A spin glass with local fields on the ruby lattice, repeating every 24 sites

The infinite ruby lattice has sites (−1,−1), (2,−1), (1,1), (3,1), (−1,2), (1,3), repeated with periods (5,0) and (0,5), with metric R² = x² + xy + y². Spins σ = ±1 have H = −Σ J σσ′ − Σ η σ, with bonds on the pairs at R² = 3 and those at 4. The couplings have periods (10,0) and (0,10). A cell's sites are a (−1,−1), b (2,−1), c (4,−1), d (7,−1), e (1,1), f (3,1), g (6,1), h (8,1), i (−1,2), j (4,2), k (1,3), l (6,3), m (−1,4), n (2,4), o (4,4), p (7,4), q (1,6), r (3,6), s (6,6), t (8,6), u (−1,7), v (4,7), w (1,8), x (6,8). Two letters name a bond, which may cross into the next cell. Unless listed, J = 1 and η = 0.

Sample 1: J = −1 on bv, bw, jn, lo, ps, qw, rv; η = −1 on d; η = 1 on b; η = −2 on f, j, x; η = 2 on k, t, v, w.
Sample 2: J = −1 on ah, bw, dx, fj, gh, qu, qw, rv; η = −1 on a, d, n, o; η = 1 on i, l, r; η = −2 on j, u, v; η = 2 on f, m.
Sample 3: J = −1 on ip, nq, or, ps, qr, st; η = −2 on g, k, x; η = 2 on a, j, o.
Sample 4: J = −1 on cf, gh, hl, jn, no; η = −1 on c; η = −2 on l, s, t; η = 2 on d, h, j, u, x.

Bound each sample's ground-state energy per cell, E₀, over all configurations of the infinite lattice.

Per cell, E = −S + 2W, where S is the sum of the strengths |J| and |η|, and W is that sum over the broken (positive) terms. A loop with a negative product of J, or a path [a…b] with a negative product of J and its two end fields, must break one of these terms. If such loops and paths are weighted so that those through each term add to at most its strength, their total weight is at most W. Those tried here repeat no letter, paths have at most 6 terms, and loops must close in the infinite lattice.

Sample 1 has S = 64. Its shortest candidates have 3 terms ([bv], [bw], [fk], [tx], bcv, jno, qrw), and the best weights give W ≥ 6. Breaking bc, fk, jn, qr, tx, b in every cell (a single letter is a field) would pay for these, but gives auqw no break. Allowing up to 4, 5, 6 terms (25, 62, 135 candidates) gives 11, 34/3, 12.
The certificate puts weight 1 on bcv, qrw, [bw], [fk], gjol, mpst, [dut], [vsx], [fcxt], [jfek], [wadx], [jnorv]. So E₀ ≥ −64 + 2·12 = −40.
Setting σ = +1 only on s, v, w breaks aw, cv, jn, lo, rw, st, sx, b, k, t, so W = 12 and E₀ = −40. The shortest loops and paths proved 50% of W. A ground state can break terms with spare strength only at zero density, and here these are ah, au, be, dg, ei, gh, hi, hl, im, ip, km, kn, lp, nq, qu.

Sample 2 has S = 65. Its shortest candidates have 3 terms ([lo], [or], ghl, qrw), and the best weights give W ≥ 3. Breaking gh, qr, o in every cell would pay for these, but gives dutx no break. Allowing up to 4, 5 terms (20, 86 candidates) gives 8, 9.
The certificate puts weight 1 on ghl, qrw, [or], fjnk, [fcv], [jol], [mtu], [nqu], [iebv]. So E₀ ≥ −65 + 2·9 = −47.
Setting σ = −1 only on a, d, g, j, n, o, r, u, w breaks gl, kn, lo, nq, qr, tu, r, v, so W = 9 and E₀ = −47. The shortest loops and paths proved 33% of W.

Sample 3 has S = 60. Its shortest candidates have 3 terms ([gj], imp, qrw, stx), and the best weights give W ≥ 4. Breaking gj, im, qr, st in every cell would pay for these, but gives hipl no break. Allowing up to 4, 5, 6 terms (14, 37, 67 candidates) gives 8, 35/4, 10.
The certificate puts weight 1 on imp, [jfk], bvrqw, cvstx, [awro], [ghlo], [jgdx], kmtuqn, [ahiek], [glpsx]. So E₀ ≥ −60 + 2·10 = −40.
Setting σ = +1 only on j, n, o, s breaks fj, gj, ip, kn, lo, qr, sv, sx, a, so W = 10 and E₀ = −40. The shortest loops and paths proved 40% of W. Strength is spare on ad, au, bc, be, cf, du, ef, jn, jo, no.

Sample 4 has S = 65. Its shortest candidates have 3 terms ([cx], [sx], [tu], [tx]), and the best weights give W ≥ 3. Breaking tu, x in every cell would pay for these, but gives adgh no break. Allowing up to 4, 5, 6 terms (21, 60, 146 candidates) gives 11, 11, 12.
The certificate puts weight 1 on [cx], [sx], [tu], bcfe, fjnk, hipl, [dgl], [dxt], [hgj], [jol], norwq, [svrqu]. So E₀ ≥ −65 + 2·12 = −41.
Setting σ = +1 on the whole cell breaks cf, gh, hl, jn, no, c, l, s, t, so W = 12 and E₀ = −41. The shortest loops and paths proved 25% of W. Strength is spare on ad, ah, au, aw, bv, bw, cv, du, ei, ek, im, km, mp, mt, ps, st, h.

All this took 0.2 s, with the cell's loops and paths already listed.